Raising a lower bound with T1 and T2 operators, a few at a time: one C–N π bond and one C–N σ bond of cytosine with its N1–C2 bond stretched to 2.50 Å

Cytosine (C₄H₅N₃O, SMILES Nc1cc[nH]c(=O)n1, with its heavy atoms numbered from the left), with its N1–C2 bond stretched from 1.35 to 2.50 Å. Bond lengths in Å: C2–N8 1.31. We keep 4 electrons in 4 atom-centred combinations of RHF/6-31G orbitals, and freeze the other 54. They are 1 = sp(N1→C2), 2 = sp(C2→N1), 3 = p(C2), 4 = p(N8).

Let a_p and b_p remove an up and a down electron from orbital p, and E_pq = a_p†a_q + b_p†b_q. Then H = Σ h_pq E_pq + ½ Σ (pq|rs) (E_pq E_rs − δ_qr E_ps) is defined by these rounded integrals, with h_pq = h_qp and (pq|rs) = (qp|rs) = (rs|pq). Any others are set to zero. That can drop small repulsion integrals, apart from their mean field, which we add to h. With that and the rounding, this H is only a model of the active space. Energies are in millihartree.
h11 = −1172, h22 = −1419, h33 = −1271, h44 = −1372, h12 = −73, h34 = −159
(11|11) = 649, (11|22) = 292, (11|33) = 227, (11|44) = 180, (22|22) = 634, (22|33) = 516, (22|44) = 314, (33|33) = 559, (33|44) = 322, (44|44) = 635
(12|12) = 8, (23|23) = 41, (24|24) = 3, (34|34) = 6
(11|12) = −8, (11|34) = −4, (22|12) = −14, (22|34) = −15, (33|12) = −18, (33|34) = −14, (44|12) = −21, (44|34) = −7
(23|24) = −4

E₀ is the lowest energy of this finite-basis H for 4 electrons with total spin 0. ⟨H⟩ is linear in the moments γ_pq = ⟨E_pq⟩ and Γ(pq|rs) = ⟨E_pq E_rs⟩ − δ_qr γ_ps, the spin-free one- and two-electron reduced density matrices (RDMs). As H is real, we can take the state to be real, with γ_pq = γ_qp and Γ(pq|rs) = Γ(rs|pq) = Γ(qp|sr). Minimizing ⟨H⟩ over all values of the moments that meet a chosen set of necessary conditions is a semidefinite program, and gives a lower bound (the variational 2-RDM method, or bootstrap).

Our operators are the excitations E_pq, the triplet excitations M_pq = √6 b_p†a_q, the singlet pairs S_pq = b_q a_p + b_p a_q, the triplet pairs T_pq = √6 a_q a_p, the hole pairs S† and T†, and c_p = √2 a_p and c†. The square roots only clear fractions. Averaging a state over all directions of its spin leaves γ and Γ unchanged, so we always do so, for trial states too. Then γ and Γ determine the averages of our operators' products, through ⟨a_p†a_q⟩ = γ_pq/2, ⟨a_p†b_r†b_s a_q⟩ = [2Γ(pq|rs) + Γ(ps|rq)]/6 and ⟨a_p†a_r†a_s a_q⟩ = [Γ(pq|rs) − Γ(ps|rq)]/6, and the same with a and b exchanged.

The N-representability conditions that we impose are:
- Sum rules, two for the number of electrons and one for the total spin: Σ γ_pp = 4, Σ_r Γ(pq|rr) = 3γ_pq and Σ_r Γ(pr|rq) = 0.
- The square O†O has ⟨O†O⟩ ≥ 0 for every real combination O of the operators in a chosen basis, so that their moment matrix ⟨A†B⟩ is positive semidefinite. It has a block for each type of operator, and the constant 1 counts as type E. Complete blocks give the P (S, T), Q (S†, T†) and G (E, M) conditions.

For a cubic operator O, the three-body terms cancel in the anticommutator {O†, O} = O†O + OO†, which we take as its square. So ⟨{O†, O}⟩ ≥ 0 is one more condition on the same moments (Erdahl). Cubic operators in the basis get blocks of their own, with entries ⟨{A†, B}⟩. The blocks Ec and Ma hold the products E_pq c_r (spin 1/2) and M_pq a_r (spin 3/2), and if complete they give the T2 condition. Sc and Ta hold S_pq c_r (spin 1/2) and T_pq a_r (spin 3/2), and give T1. Not all are independent, as S_pq c_r + S_qr c_p + S_rp c_q = 0.

This H is small enough to diagonalize, so we do that first. To make a trial state, we take the main kets of the exact lowest state, and optimize and round their amplitudes. This trial state, which we don't normalize, gives an upper bound. In its kets, pq creates the singlet pair a_p†b_q† + a_q†b_p†, and pp creates a_p†b_p†.
ψ = 200|12 44⟩ + 165|12 34⟩ + 112|11 44⟩ + 103|11 34⟩ + 99|22 44⟩ + 68|12 33⟩ + 68|22 34⟩ + 49|11 33⟩ + 26|22 33⟩ + 12|14 23⟩ − 5|33 44⟩
Its energy is U ≈ −3836.159, and its correlation energy, counted from the determinant of its most occupied natural orbitals, is 70. The orbitals hold 1.07, 0.93, 0.64 and 1.36 electrons. By the gap we mean U minus the lower bound, and by a gain or loss a rise or fall of the lower bound. We also use E₀ to judge our progress and decide when to stop.

We start with every linear and quadratic operator in the basis. The bound is then −3837.821.

At each step we look for single operators or small groups that would rule out the current minimizer, and shortlist them, mainly by cheap estimates that use ψ. We try each candidate by solving again, and keep the one that raises the bound most per operator. Those that we show or work through are picked afterwards: the winner, and a sample that favours large gains and violations. Choices are made before rounding, and ties or very near ties are broken arbitrarily. Gains, losses and computed bounds follow from the rounded gaps, so a very small gain or loss shows as zero. Moments, matrix entries, weights and other diagnostics are each rounded from unrounded values, so they can disagree in the last digits, or show as zero when small. Numbers are computed in floating point unless they are called proved. Proved bounds are rounded outwards, and the windows between them come from the printed numbers, as do percentages. By the minimizer we mean the optimal moments, taken near their analytic centre if they aren't unique.

The dual solution is a certificate: it writes ⟨H⟩ as the bound plus nonnegative terms, such as weighted squares. A term's slack is its value in ψ, so the slacks add up to the gap and show where the bound, or ψ, falls short. In a tight certificate, an operator's square can therefore have a large weight only if the operator nearly annihilates ψ. A certificate's split into squares isn't unique, so squares that we quote in different places can come from different splits. If a square averages to −v at the minimizer, forcing it up to zero should raise the bound by about kv²/2, where k is its stiffness. A new operator often gains more than that, since it allows other squares too. One extra solve gives the stiffness of every square: 1/k = gᵀ(∇²Φ)⁻¹g, where g is the gradient of that average with respect to the independent moments, and Φ = −μ Σ log det is the interior-point solver's barrier, summed over the blocks and scalar inequalities, at the central path's point with μ = gap/200.

Step 1. The gap is 1.662. We try 22 candidates, and show 10.
Terms with most slack, taking at most one from each block: the square of E14 − 0.87 E13 + 0.67 E23 − 0.59 E32 + … with weight 10 has 0.53; the square of M43 − 0.58 M44 + 0.22 M12 − 0.13 M34 + … with weight 58 has 0.19.
(a) The minimizer has Γ(23|32) = −0.357 (−0.331 in ψ; coefficient 41 in ⟨H⟩, counting every term with this moment) and Γ(12|21) = 0.775 (0.770 in ψ; coefficient 8 in ⟨H⟩). For A = M21a2 and B = M31a3,
⟨{A†, A}⟩ = 3γ22 − Γ(11|22) − 2Γ(12|21) − 3Γ(22|22) = 0.000
⟨{A†, B}⟩ = −Γ(22|33) − 2Γ(23|32) = 0.141, ⟨{B†, B}⟩ = 3γ33 − Γ(11|33) − 2Γ(13|31) − 3Γ(33|33) = 1.48
So O = A − 0.1B has ⟨{O†, O}⟩ = −0.013, against 0.0042 in ψ.
Adding M21a2 and M31a3 would give the enlarged matrix the lowest eigenvalue −0.013, whose eigenvector's square has stiffness 5700, which suggests a gain of 0.48. They gain 0.661, though neither helps alone.
(b) The minimizer has Γ(23|32) = −0.357 (−0.331 in ψ; coefficient 41 in ⟨H⟩). For A = S24c3 and B = S34c2,
⟨{A†, A}⟩ = 4 − 2γ22 − 2γ33 − 2γ44 + Γ(22|33) + 2Γ(22|44) + 2Γ(24|42) + Γ(33|44) = 0.682
⟨{A†, B}⟩ = −2 + γ22 + γ33 + γ44 − Γ(22|44) + Γ(23|32) − Γ(24|42) − Γ(33|44) − Γ(34|43) = −1.222, ⟨{B†, B}⟩ = 4 − 2γ22 − 2γ33 − 2γ44 + Γ(22|33) + Γ(22|44) + 2Γ(33|44) + 2Γ(34|43) = 2.164
So O = A + 0.56B has ⟨{O†, O}⟩ = −0.0080, against 0.0018 in ψ.
Adding S24c3 and S34c2 would give eigenvalue −0.0069 and stiffness 22000, so we expect 0.52. They gain 0.661, though neither helps alone.
Gains from other candidates: E13c4, E14c3 and E23c3 → 0.687; E23c4 and E24c3 → 0.649; M21a2 and M41a4 → 0.661; M31a3 and M41a4 → 0.661; M32a3 and M42a4 → 0.428; S23c4 and S24c3 → 0.661; S23c4, S24c3 and S33c1 → 0.885; S23c4 and S34c2 → 0.661.
We keep M21a2 and M31a3. To see why M21a2 and M31a3 go together, note that M21a2|14 23⟩ = M31a3|12 34⟩. These kets have amplitudes 12 and 165 in ψ, so they cancel in M21a2 − 0.073 M31a3. Its square averages to 0.0020 in ψ, against 0.0070 for M21a2 alone. The new certificate has M31a3 in the square of M21a2 − 0.08 M31a3, with weight 100, and its cross terms with M31a3 supply 31 of the coefficient 41 of Γ(23|32) in ⟨H⟩.

Step 2. The gap is 1.001. We try 22 candidates, and show 7.
Terms with most slack: the square of E11 + 0.96 E44 + 0.57 E33 − 2.63 + … with weight 316 has 0.33; the square of M21a2 − 0.08 M31a3 with weight 100 has 0.22; the square of S33 − 0.53 S34 + 0.15 S22 + 0.08 S44 + … with weight 52 has 0.12.
The minimizer has Γ(22|44) = 1.303 (1.294 in ψ) and Γ(24|42) = −0.589 (−0.599 in ψ; coefficient 3 in ⟨H⟩). For A = M23a4 and B = M31a3,
⟨{A†, A}⟩ = 3γ22 − 2Γ(22|33) − 2Γ(22|44) − Γ(23|32) − Γ(24|42) + Γ(33|44) − Γ(34|43) = −0.0001
⟨{A†, B}⟩ = Γ(13|24) + 2Γ(14|23) = 0.079, ⟨{B†, B}⟩ = 3γ33 − Γ(11|33) − 2Γ(13|31) − 3Γ(33|33) = 1.49
So O = A − 0.05B has ⟨{O†, O}⟩ = −0.0043, against 0.0025 in ψ.
Adding M23a4 would give eigenvalue −0.0050 and stiffness 3000, so we expect 0.038. It gains 0.144.
Other candidates:
add | lowest eigenvector of the enlarged matrix | eigenvalue −v | eigenvector's square in ψ | k | kv²/2 | gain
M13a4, M32a4 | 0.8 M13a4 − 0.5 M21a2 − 0.1 M32a4 + 0.1 M31a3 | −0.0073 | 0.0038 | 7000 | 0.19 | 0.391
M31a4, M32a4, M41a3 | 0.7 M21a2 − 0.5 M31a3 + 0.4 M41a3 + 0.4 M31a4 + … | −0.017 | 0.0021 | 620 | 0.090 | 0.251
M32a4 | M21a2 − 0.2 M31a3 + 0.1 M32a4 | −0.0043 | 0.0019 | 24000 | 0.22 | 0.224
S22c1, S33c1 | S22c1 + 0.03 S33c1 | −0.0022 | 0.0017 | 63000 | 0.15 | 0.092
S23c4, S24c3, S33c1 | 0.8 S23c4 − 0.5 S24c3 + 0.09 S33c1 | −0.0054 | 0.0021 | 17000 | 0.25 | 0.224
S44c3 | S44c3 | −0.0024 | 0.00081 | 20000 | 0.058 | 0.035
We keep M32a4, which takes two electrons from sp(C2→N1) and p(N8) and puts one into p(C2).

Step 3. The gap is 0.777. We try 22 candidates, and show 9.
Slack in each block or other part of the certificate, leaving out any that rounds to zero: E 0.52, M 0.03, S 0.10, S† 0.09, Ma 0.04.
(a) The minimizer has Γ(11|33) = 0.703 (0.698 in ψ) and Γ(13|23) = −0.025 (−0.008 in ψ; coefficient 0 in ⟨H⟩). For A = M13a4 and B = M32a4,
⟨{A†, A}⟩ = 3γ11 − 2Γ(11|33) − 2Γ(11|44) − Γ(13|31) − Γ(14|41) + Γ(33|44) − Γ(34|43) = −0.0001
⟨{A†, B}⟩ = −3Γ(13|23) = 0.075, ⟨{B†, B}⟩ = 3γ33 − 2Γ(22|33) + Γ(22|44) − Γ(23|32) − Γ(24|42) − 2Γ(33|44) − Γ(34|43) = 1.40
So O = A − 0.05B has ⟨{O†, O}⟩ = −0.0041, against 0.0016 in ψ.
Adding M13a4 would give eigenvalue −0.0056 and stiffness 4900, so we expect 0.077. It gains 0.167.
(b) For A = S22c1 and B = S33c1,
⟨{A†, A}⟩ = 8 − 4γ11 − 8γ22 + 4Γ(11|22) + 4Γ(22|22) = 0.0003
⟨{A†, B}⟩ = 4Γ(23|23) = −0.058, ⟨{B†, B}⟩ = 8 − 4γ11 − 8γ33 + 4Γ(11|33) + 4Γ(33|33) = 1.87
So O = A + 0.03B has ⟨{O†, O}⟩ = −0.0015, against 0.0015 in ψ.
Adding S22c1 and S33c1 would give eigenvalue −0.0016 and stiffness 56000, so we expect 0.072. They gain 0.067, though neither helps alone.
(c) The minimizer has Γ(13|14) = 0.012 (0.004 in ψ; coefficient 0 in ⟨H⟩). For A = S44c3, B = S11c4 and C = S22c4,
⟨{A†, A}⟩ = 8 − 4γ33 − 8γ44 + 4Γ(33|44) + 4Γ(44|44) = −0.0011
⟨{A†, B}⟩ = −4Γ(13|14) = −0.046, ⟨{B†, B}⟩ = 8 − 8γ11 − 4γ44 + 4Γ(11|11) + 4Γ(11|44) = 0.89
⟨{A†, C}⟩ = −4Γ(23|24) = −0.021, ⟨{B†, C}⟩ = 4Γ(12|12) = 0.86, ⟨{C†, C}⟩ = 8 − 8γ22 − 4γ44 + 4Γ(22|22) + 4Γ(22|44) = 0.92
So O = A + 0.2B − 0.2C has ⟨{O†, O}⟩ = −0.0075, against 0.0026 in ψ.
Adding S11c4, S22c4 and S44c3 would give eigenvalue −0.0082 and stiffness 3300, so we expect 0.11. They gain 0.128, and separately they gain 0.000, 0.000 and 0.014.
Gains from other candidates: M11a2 → 0.003; M23a4 → 0.124; M31a4 → 0.021; M32a3 → 0.025; M41a3 → 0.026; M42a4 → 0.031.
We keep M13a4, which takes two electrons from p(C2) and p(N8) and puts one into sp(N1→C2).

Step 4. The gap is 0.610. We try 22 candidates, and show 11.
Terms with most slack: the square of E44 + 0.85 E11 + 0.65 E33 − 2.59 + … with weight 428 has 0.35.
(a) The minimizer has Γ(12|22) = 0.3521 (0.3501 in ψ; coefficient −28 in ⟨H⟩). For A = S22c1 and B = S11c2,
⟨{A†, A}⟩ = 8 − 4γ11 − 8γ22 + 4Γ(11|22) + 4Γ(22|22) = −0.0003
⟨{A†, B}⟩ = 4γ12 − 4Γ(11|12) − 4Γ(12|22) = −0.0033, ⟨{B†, B}⟩ = 8 − 8γ11 − 4γ22 + 4Γ(11|11) + 4Γ(11|22) = 0.001
So O = A + 0.8B has ⟨{O†, O}⟩ = −0.0049, against 0.0013 in ψ.
Adding S11c2 and S22c1 would give eigenvalue −0.0030 and stiffness 3100, so we expect 0.014. They gain 0.013, and separately they gain 0.000 and 0.003.
(b) The minimizer has Γ(22|22) = 0.1620 (0.1599 in ψ). For A = M21a2, B = M31a3, C = M32a4 and D = M42a4,
⟨{A†, A}⟩ = 3γ22 − Γ(11|22) − 2Γ(12|21) − 3Γ(22|22) = 0.00755
⟨{A†, B}⟩ = −Γ(22|33) − 2Γ(23|32) = 0.0946, ⟨{B†, B}⟩ = 3γ33 − Γ(11|33) − 2Γ(13|31) − 3Γ(33|33) = 1.507
⟨{A†, C}⟩ = Γ(12|34) + 2Γ(14|32) = 0.0464, ⟨{B†, C}⟩ = Γ(12|34) − Γ(14|32) = 1.182, ⟨{C†, C}⟩ = 3γ33 − 2Γ(22|33) + Γ(22|44) − Γ(23|32) − Γ(24|42) − 2Γ(33|44) − Γ(34|43) = 1.402
⟨{A†, D}⟩ = Γ(12|44) + 2Γ(14|42) = 0.0119, ⟨{B†, D}⟩ = 0, ⟨{C†, D}⟩ = 3γ34 − 2Γ(22|34) − Γ(23|42) − 3Γ(34|44) = −0.536, ⟨{D†, D}⟩ = 3γ44 − Γ(22|44) − 2Γ(24|42) − 3Γ(44|44) = 1.51
So O = A − 0.13B + 0.08C + 0.02D has ⟨{O†, O}⟩ = −0.00040, against 0.00014 in ψ.
Adding M42a4 would give eigenvalue −0.00061 and stiffness 210000, so we expect 0.039. It gains 0.046.
Gains from other candidates: M12a3, M21a3 and M41a2 → 0.080; M22a3 and M41a2 → 0.025; M23a4 → 0.044; M31a4 → 0.025; M32a3 → 0.037; M42a3 → 0.039; S22c1 and S24c3 → 0.040; S24c1 and S44c3 → 0.028; S44c3 → 0.007.
We keep M42a4, which takes two electrons from sp(C2→N1) and p(N8) and puts one into p(N8). The new certificate has M42a4 in the square of M21a2 + 0.7 M13a4 − 0.11 M31a3 + 0.03 M42a4 + …, with weight 71.

Step 5. The gap is 0.564. We try 23 candidates, and show 9.
Slack by part: E 0.48, M 0.02, S 0.02, S† 0.02, T 0.01, Ma 0.01.
(a) For A = S22c1 and B = S24c3,
⟨{A†, A}⟩ = 8 − 4γ11 − 8γ22 + 4Γ(11|22) + 4Γ(22|22) = −0.0002
⟨{A†, B}⟩ = 2Γ(13|24) = 0.026, ⟨{B†, B}⟩ = 4 − 2γ22 − 2γ33 − 2γ44 + Γ(22|33) + 2Γ(22|44) + 2Γ(24|42) + Γ(33|44) = 0.63
So O = A − 0.04B has ⟨{O†, O}⟩ = −0.0013, against 0.00067 in ψ.
Adding S22c1 and S24c3 would give eigenvalue −0.0013 and stiffness 33000, so we expect 0.028. They gain 0.031, and separately they gain 0.001 and 0.000.
(b) The minimizer has Γ(22|44) = 1.302 (1.294 in ψ) and Γ(11|33) = 0.704 (0.698 in ψ). For A = M23a4 and B = M13a4,
⟨{A†, A}⟩ = 3γ22 − 2Γ(22|33) − 2Γ(22|44) − Γ(23|32) − Γ(24|42) + Γ(33|44) − Γ(34|43) = −0.0002
⟨{A†, B}⟩ = 3γ12 − 2Γ(12|33) − 2Γ(12|44) − Γ(13|32) − Γ(14|42) = 0.0021, ⟨{B†, B}⟩ = 3γ11 − 2Γ(11|33) − 2Γ(11|44) − Γ(13|31) − Γ(14|41) + Γ(33|44) − Γ(34|43) = 0.0010
So O = A − 0.8B has ⟨{O†, O}⟩ = −0.0029, against 0.0010 in ψ.
Adding M23a4 would give eigenvalue −0.0027 and stiffness 6200, so we expect 0.023. It gains 0.038.
(c) The minimizer has Γ(22|44) = 1.302 (1.294 in ψ) and Γ(14|24) = 0.002 (−0.003 in ψ; coefficient 0 in ⟨H⟩). For A = M23a4, B = M31a4, C = M41a3 and D = M31a3,
⟨{A†, A}⟩ = 3γ22 − 2Γ(22|33) − 2Γ(22|44) − Γ(23|32) − Γ(24|42) + Γ(33|44) − Γ(34|43) = −0.0002
⟨{A†, B}⟩ = −3Γ(13|23) = 0.0298, ⟨{B†, B}⟩ = 3γ33 − 2Γ(11|33) + Γ(11|44) − Γ(13|31) − Γ(14|41) − 2Γ(33|44) − Γ(34|43) = 1.383
⟨{A†, C}⟩ = 3Γ(14|24) = 0.0073, ⟨{B†, C}⟩ = −3Γ(34|34) = −0.851, ⟨{C†, C}⟩ = 3γ44 + Γ(11|33) − 2Γ(11|44) − Γ(13|31) − Γ(14|41) − 2Γ(33|44) − Γ(34|43) = 1.399
⟨{A†, D}⟩ = Γ(13|24) + 2Γ(14|23) = 0.0333, ⟨{B†, D}⟩ = Γ(11|34) − Γ(13|41) − 3Γ(33|34) = 0.726, ⟨{C†, D}⟩ = 3γ34 − 2Γ(11|34) − Γ(13|41) − 3Γ(33|34) = 0.535, ⟨{D†, D}⟩ = 3γ33 − Γ(11|33) − 2Γ(13|31) − 3Γ(33|33) = 1.511
So O = A − 0.3B − 0.29C + 0.24D has ⟨{O†, O}⟩ = −0.0043, against 0.0013 in ψ.
Adding M23a4, M31a4 and M41a3 would give eigenvalue −0.0076 and stiffness 1100, so we expect 0.032. They gain 0.122, and separately they gain 0.038, 0.014 and 0.002.
Gains from other candidates: M12a4, M21a4 and M33a4 → 0.021; M42a3 → 0.022; S11c4, S13c2 and S44c3 → 0.035; S11c4, S23c1 and S44c3 → 0.035; S22c1 → 0.001; S44c3 → 0.004.
We keep M23a4, M31a4 and M41a3.

Step 6. The gap is 0.442. We try 22 candidates, and show 8.
Terms with most slack: the square of E11 + 0.8 E44 + 0.53 E33 − 2.44 + … with weight 325 has 0.30.
add | eigenvector | −v | in ψ | k | kv²/2 | gain
E31c1, E32c2, E41c1, E42c1, E42c2 | 0.6 E42c2 − 0.5 E41c1 + 0.5 E32c2 + 0.2 E42c1 + … | −0.0012 | 0.00060 | 69000 | 0.050 | 0.059
M11a4, M12a4, M21a3, M21a4, M22a3 | 0.7 M12a4 + 0.6 M21a4 + 0.3 M21a3 + 0.2 M11a4 + … | −0.0042 | 0.00090 | 11000 | 0.10 | 0.184
M12a4, M41a2 | M41a2 + 0.016 M12a4 | −0.00051 | 0.00059 | 84000 | 0.011 | 0.012
M42a3 | 0.7 M23a4 − 0.4 M32a4 − 0.4 M42a3 − 0.4 M42a4 + … | −0.0028 | 0.00005 | 6500 | 0.025 | 0.023
S11c3, S13c2, S22c3, S22c4, S24c1 | 0.6 S11c3 − 0.6 S22c3 + 0.4 S13c2 + 0.2 S22c4 + … | −0.0054 | 0.0010 | 6300 | 0.092 | 0.111
S11c3, S24c1, S44c3 | S44c3 − 0.08 S24c1 − 0.05 S11c3 | −0.0012 | 0.00026 | 43000 | 0.031 | 0.028
S14c2, S44c3 | S44c3 − 0.025 S14c2 | −0.00086 | 0.00066 | 47000 | 0.017 | 0.017
S22c3, S24c1, S44c3 | S44c3 − 0.05 S24c1 − 0.03 S22c3 | −0.0012 | 0.00042 | 41000 | 0.030 | 0.025
We keep M11a4, M12a4, M21a3, M21a4 and M22a3.

Step 7. The gap is 0.258. We try 16 candidates, and show 6.
add | eigenvector | −v | in ψ | k | kv²/2 | gain
M11a2 | 0.7 M11a2 + 0.4 M31a4 + 0.4 M41a3 − 0.4 M31a3 + … | −0.00057 | 0.000026 | 6800 | 0.001 | 0.002
M11a3 | 0.5 M21a4 + 0.5 M22a3 + 0.5 M11a3 + 0.4 M12a4 + … | −0.0010 | 0.00030 | 34000 | 0.017 | 0.017
M22a4 | 0.5 M12a4 + 0.5 M21a4 − 0.5 M22a4 + 0.3 M21a3 + … | −0.00054 | 0.00034 | 6400 | 0.001 | 0.003
M31a2 | 0.6 M12a4 + 0.6 M21a4 + 0.4 M31a2 + 0.3 M21a3 + … | −0.000083 | 0.00048 | 29000 | <0.001 | 0.000
M33a4 | 0.6 M33a4 + 0.5 M12a4 + 0.5 M21a4 + 0.3 M21a3 + … | −0.00054 | 0.00028 | 5800 | 0.001 | 0.003
M43a4 | 0.7 M43a4 + 0.5 M21a4 + 0.4 M12a4 + 0.2 M21a3 + … | −0.0014 | 0.00029 | 17000 | 0.017 | 0.017
We keep M11a3, which takes two electrons from sp(N1→C2) and p(C2) and puts one into sp(N1→C2).

Step 8. The gap is 0.241. We try 14 candidates, and show 6.
Terms with most slack: the square of E44 + 0.59 E11 − 0.5 E43 − 1.76 + … with weight 166 has 0.10; the square of S23 − 0.71 S13 − 0.58 S24 + 0.54 S14 with weight 14 has 0.07.
Gains from some candidates: M11a2 → 0.002; M12a3 → 0.001; M32a3 → 0.002; M41a2 → 0.005; M42a3 → 0.005; S11c3, S12c4 and S44c3 → 0.001.
A larger group can help where its members can't. So when progress is slow, we may also add many of a block's operators at once, and repeatedly drop those that the certificate needs least. Of the groups along the way that are small enough for one step (never over 14) and keep over 15% of the gain that the pruning starts with, we take the one that gains most per operator. Blocks that are hardly violated or lack fewer than four operators are left out. A dash means that the operators added gain too little to be worth pruning, or that pruning left no such group.
block | lowest eigenvalue if complete | missing operators | gain from all | group left by pruning | its gain | per operator
Ec | −0.0047 | 64 | 0.190 | – | – | –
Ma | −0.0011 | 10 | 0.036 | M12a3, M41a2, M42a3 | 0.030 | 0.010
Sc | −0.0013 | 24 | 0.036 | S11c3, S11c4, S13c2, S14c2, S14c3, S22c3, S22c4, S24c1, S33c1, S33c2, S33c4, S44c1, S44c2, S44c3 | 0.018 | 0.0013
We keep M12a3, M41a2 and M42a3.

Step 9. The gap is 0.211. We try 6 candidates, and show 5.
Gains from some candidates: M11a2 → 0.001; M22a4 → 0.002; M31a2 → 0.004; M32a3 → 0.001; M33a4 → 0.002.
We again try pruning whole blocks.
block | lowest eigenvalue if complete | missing operators | gain from all | group left by pruning | its gain | per operator
Ec | −0.0046 | 64 | 0.160 | E11c3, E11c4, E12c3, E13c1, E13c2, E22c3, E22c4, E23c2, E33c3, E43c3, E43c4 | 0.033 | 0.0030
Ma | −0.00032 | 7 | 0.006 | – | – | –
Sc | −0.00040 | 24 | 0.006 | – | – | –
We keep M31a2, which takes two electrons from sp(N1→C2) and sp(C2→N1) and puts one into p(C2).

Step 10. The gap is 0.207. We try 4 candidates.
Gains from some candidates: M11a2 → 0.001; M22a4 → 0.002; M32a3 → 0.001; M33a4 → 0.002.
We again try pruning whole blocks.
block | lowest eigenvalue if complete | missing operators | gain from all | group left by pruning | its gain | per operator
Ec | −0.0046 | 64 | 0.156 | E12c1, E12c2, E21c1, E22c1, E22c2, E31c4, E32c3, E33c1, E33c2, E34c1, E34c2, E42c4, E44c1, E44c2 | 0.043 | 0.0031
Ma | −0.00014 | 6 | 0.002 | – | – | –
Sc | −0.00017 | 24 | 0.002 | – | – | –
We keep E12c1, E12c2, E21c1, E22c1, E22c2, E31c4, E32c3, E33c1, E33c2, E34c1, E34c2, E42c4, E44c1 and E44c2.

Step 11. The gap is 0.164. We try 23 candidates, and show 8.
Slack by part: E 0.070, S 0.008, S† 0.012, Ec 0.037, Ma 0.037.
Terms with most slack: the square of E44 + 0.68 E11 − 0.65 E43 − 1.62 + … with weight 81 has 0.070; the square of E22c2 + 0.74 E32c3 + 0.7 E42c4 + 0.49 E12c1 + … with weight 156 has 0.037; the square of M22a3 + 0.89 M11a3 + 0.87 M21a4 + 0.86 M12a4 + … with weight 17 has 0.029.
add | eigenvector | −v | in ψ | k | kv²/2 | gain
E11c2, E21c2, E41c3 | 0.5 E21c1 − 0.5 E22c1 + 0.5 E22c2 + 0.4 E12c1 + … | −0.00089 | 0.00071 | 65000 | 0.026 | 0.037
E13c4 | 0.6 E22c2 + 0.4 E32c3 + 0.4 E42c4 − 0.007 E13c4 + … | −0.000028 | 0.000081 | 34000000 | 0.013 | 0.011
E14c3 | 0.6 E22c2 + 0.4 E32c3 + 0.4 E42c4 − 0.009 E14c3 + … | −0.000033 | 0.000079 | 28000000 | 0.015 | 0.013
E41c3 | 0.7 E22c2 + 0.4 E21c1 + 0.4 E12c1 − 0.08 E41c3 + … | −0.00043 | 0.00037 | 270000 | 0.025 | 0.027
E43c1 | 0.5 E22c2 + 0.4 E32c3 + 0.4 E42c4 + 0.04 E43c1 + … | −0.00024 | 0.00039 | 480000 | 0.014 | 0.026
M11a2 | 0.5 M21a2 − 0.4 M31a3 + 0.4 M32a4 − 0.3 M11a2 + … | −0.000041 | 0.0000058 | 420000 | <0.001 | 0.001
M22a4 | 0.5 M22a4 + 0.4 M12a3 + 0.4 M11a4 − 0.4 M12a4 + … | −0.00022 | 0.00041 | 140000 | 0.003 | 0.004
M33a4 | 0.6 M33a4 − 0.5 M12a3 + 0.3 M12a4 + 0.3 M31a2 + … | −0.00027 | 0.00042 | 97000 | 0.004 | 0.004
We keep E41c3, which takes two electrons from sp(N1→C2) and p(C2) and puts one into p(N8).

Step 12. The gap is 0.137. We try 25 candidates, and show 6.
add | eigenvector | −v | in ψ | k | kv²/2 | gain
E14c3 | 0.7 E22c2 + 0.4 E12c1 + 0.3 E21c1 − 0.01 E14c3 + … | −0.000044 | 0.00014 | 12000000 | 0.012 | 0.009
E23c3 | 0.7 E22c2 + 0.4 E21c1 + 0.4 E12c1 + 0.014 E23c3 + … | −0.000078 | 0.00011 | 3300000 | 0.010 | 0.014
E32c4 | 0.7 E22c2 + 0.4 E12c1 + 0.3 E21c1 + 0.008 E32c4 + … | −0.000012 | 0.00014 | 48000000 | 0.003 | 0.003
M11a2 | 0.6 M21a2 − 0.4 M31a3 + 0.4 M41a3 − 0.3 M11a2 + … | −0.000025 | 0.0000058 | 520000 | <0.001 | 0.000
M22a4 | 0.6 M22a4 + 0.4 M11a4 + 0.4 M12a3 − 0.3 M12a4 + … | −0.00011 | 0.00023 | 150000 | 0.001 | 0.002
M33a4 | 0.7 M33a4 − 0.4 M12a3 + 0.3 M12a4 + 0.2 M31a2 + … | −0.00015 | 0.00023 | 100000 | 0.001 | 0.002
We keep E23c3, which takes two electrons from p(C2) and puts one into sp(C2→N1).

Step 13. The gap is 0.123. We try 17 candidates, and show 10.
add | eigenvector | −v | in ψ | k | kv²/2 | gain
E11c1, E21c2 | 0.7 E22c2 + 0.4 E12c1 + 0.3 E21c1 + 0.2 E42c4 + … | −0.000020 | 0.00012 | 10000000 | 0.002 | 0.003
E11c1, E21c2, E32c4, E42c3, E43c2 | 0.4 E22c2 + 0.4 E21c1 + 0.4 E32c4 + 0.3 E42c3 + … | −0.00010 | 0.00014 | 2100000 | 0.011 | 0.014
E21c2, E32c4, E42c3, E43c2 | 0.5 E22c2 + 0.4 E42c4 + 0.4 E21c1 − 0.3 E22c1 + … | −0.000048 | 0.00012 | 4200000 | 0.005 | 0.008
E32c4 | 0.7 E22c2 + 0.4 E12c1 + 0.3 E42c4 + 0.008 E32c4 + … | −0.000011 | 0.000088 | 53000000 | 0.003 | 0.003
E32c4, E42c3, E43c2 | 0.5 E22c2 + 0.5 E42c4 + 0.3 E32c3 + 0.3 E21c1 + … | −0.000032 | 0.000084 | 13000000 | 0.007 | 0.008
E43c1 | 0.6 E22c2 + 0.4 E32c3 + 0.4 E42c4 + 0.006 E43c1 + … | −0.0000030 | 0.000071 | 58000000 | <0.001 | 0.001
M22a4 | 0.6 M22a4 + 0.4 M11a4 + 0.4 M12a3 − 0.3 M12a4 + … | −0.00011 | 0.00024 | 150000 | 0.001 | 0.001
M33a4 | 0.7 M33a4 − 0.4 M12a3 + 0.3 M12a4 + 0.2 M31a2 + … | −0.00014 | 0.00024 | 100000 | 0.001 | 0.001
S11c3, S11c4, S13c2, S23c1, S24c1 | 0.8 S23c1 − 0.5 S13c2 + 0.2 S11c4 + 0.2 S24c1 + … | −0.00010 | 0.000046 | 62000 | <0.001 | 0.000
S11c4, S13c2, S23c1, S24c1 | 0.8 S23c1 − 0.5 S13c2 + 0.2 S11c4 + 0.1 S24c1 | −0.000015 | 0.000012 | 62000 | <0.001 | 0.000
We keep E11c1, E21c2, E32c4, E42c3 and E43c2.

Step 14. The gap is 0.109. We try 8 candidates, and show 5.
Slack by part: E 0.062, M 0.001, S 0.002, S† 0.005, Ec 0.020, Ma 0.019.
Terms with most slack: the square of E44 + 0.74 E11 − 0.67 E43 − 1.65 + … with weight 73 has 0.062; the square of E22c2 + 0.77 E42c4 + 0.61 E21c1 + 0.56 E12c1 + … with weight 78 has 0.020; the square of M22a3 + 0.9 M11a3 + 0.8 M21a4 + 0.8 M12a4 + … with weight 20 has 0.014.
add | eigenvector | −v | in ψ | k | kv²/2 | gain
M22a4 | 0.6 M22a4 + 0.5 M11a4 + 0.3 M12a3 − 0.3 M12a4 + … | −0.000087 | 0.000094 | 240000 | 0.001 | 0.003
E11c2 | 0.4 E21c1 + 0.4 E22c2 − 0.3 E22c1 − 0.2 E11c2 + … | −0.000018 | 0.00011 | 9300000 | 0.002 | 0.003
E31c3 | 0.6 E22c2 + 0.4 E42c4 + 0.3 E12c1 − 0.03 E31c3 + … | −0.0000032 | 0.000061 | 33000000 | <0.001 | 0.001
E41c4 | 0.6 E22c2 + 0.4 E42c4 + 0.3 E12c1 + 0.04 E41c4 + … | −0.0000054 | 0.000062 | 25000000 | <0.001 | 0.001
M33a4 | 0.8 M33a4 − 0.3 M12a3 + 0.2 M22a3 + 0.2 M12a4 + … | −0.00012 | 0.000085 | 170000 | 0.001 | 0.003
We keep M22a4, which takes two electrons from sp(C2→N1) and p(N8) and puts one into sp(C2→N1). Note that M22a4|12 44⟩ = −M11a4|12 44⟩. So this ket of ψ is annihilated by M22a4 + M11a4. Its square averages to 0.007 in ψ, against 2.2 for M22a4 alone. The new certificate has M22a4 in the square of M41a2 − 0.78 M22a4 − 0.72 M11a4 − 0.5 M12a3 + …, with weight 30.

With 40 operators added, the bound is −3836.265 and the gap is 0.106. We stop here to keep the program small.

To judge what completing one block would gain, we can add up kv²/2 over the negative eigenvectors that it would have at the last minimizer:
block | lowest eigenvalue | Σ kv²/2 | gain
Ec | −0.0028 | 0.045 | 0.055
Ma | −0.000017 | <0.001 | 0.000
Sc | −0.000020 | <0.001 | 0.000
Ta | 0 | 0 | 0.000
Completing every cubic block would leave a gap of 0.051.

The sum-of-squares certificate for the conditions that we chose, rounded to rational numbers and verified in exact arithmetic, proves E₀ ≥ −3836.266. These are some of its main squares:
weight | operator | slack
88 | S44† + 0.78 S34† + 0.28 S33† + 0.03 S22† + … | 0.005
73 | E22c2 + 0.73 E42c4 + 0.64 E21c1 + 0.56 E12c1 + … | 0.021
30 | M41a2 − 0.78 M22a4 − 0.71 M11a4 − 0.51 M12a3 + … | 0.003
15 | M31a2 + 0.85 M12a4 + 0.79 M22a3 + 0.77 M21a4 + … | 0.012
11 | M21a2 − 0.94 M31a3 + 0.86 M41a3 + 0.79 M31a4 + … | 0.0003
0.51 | M41a3 + 0.87 M31a4 − 0.71 M31a3 − 0.59 M42a4 + … | <0.0001
The operator S34† + 0.7 S33† puts an electron into the bonding combination of p(N8) and p(C2), φ4 + 0.7φ3 (where φ_p is orbital p), which already holds 1.97 electrons. So its square averages to only 0.022 in ψ, against 1.1 for S34† alone.
Note that (E22c2)†|12 34⟩ = −0.5 (E12c1)†|12 34⟩. So this ket of ψ is annihilated by the adjoint of E22c2 + 0.5 E12c1. Its square averages to 0.43 in ψ, against 0.93 for E22c2 alone.
Note that (M12a4)†|11 34⟩ = −(M22a3)†|12 44⟩. These kets have amplitudes 103 and 200 in ψ, so they cancel in the adjoint of M12a4 + 0.52 M22a3. Its square averages to 0.063 in ψ, against 0.67 for M12a4 alone.

With the trial state, we have proved −3836.266 ≤ E₀ ≤ −3836.159, a window of 0.107, or 0.15% of ψ's correlation energy. Our earlier diagonalization gave E₀ ≈ −3836.170, so the lower bound is off by 0.096 and the upper by 0.011.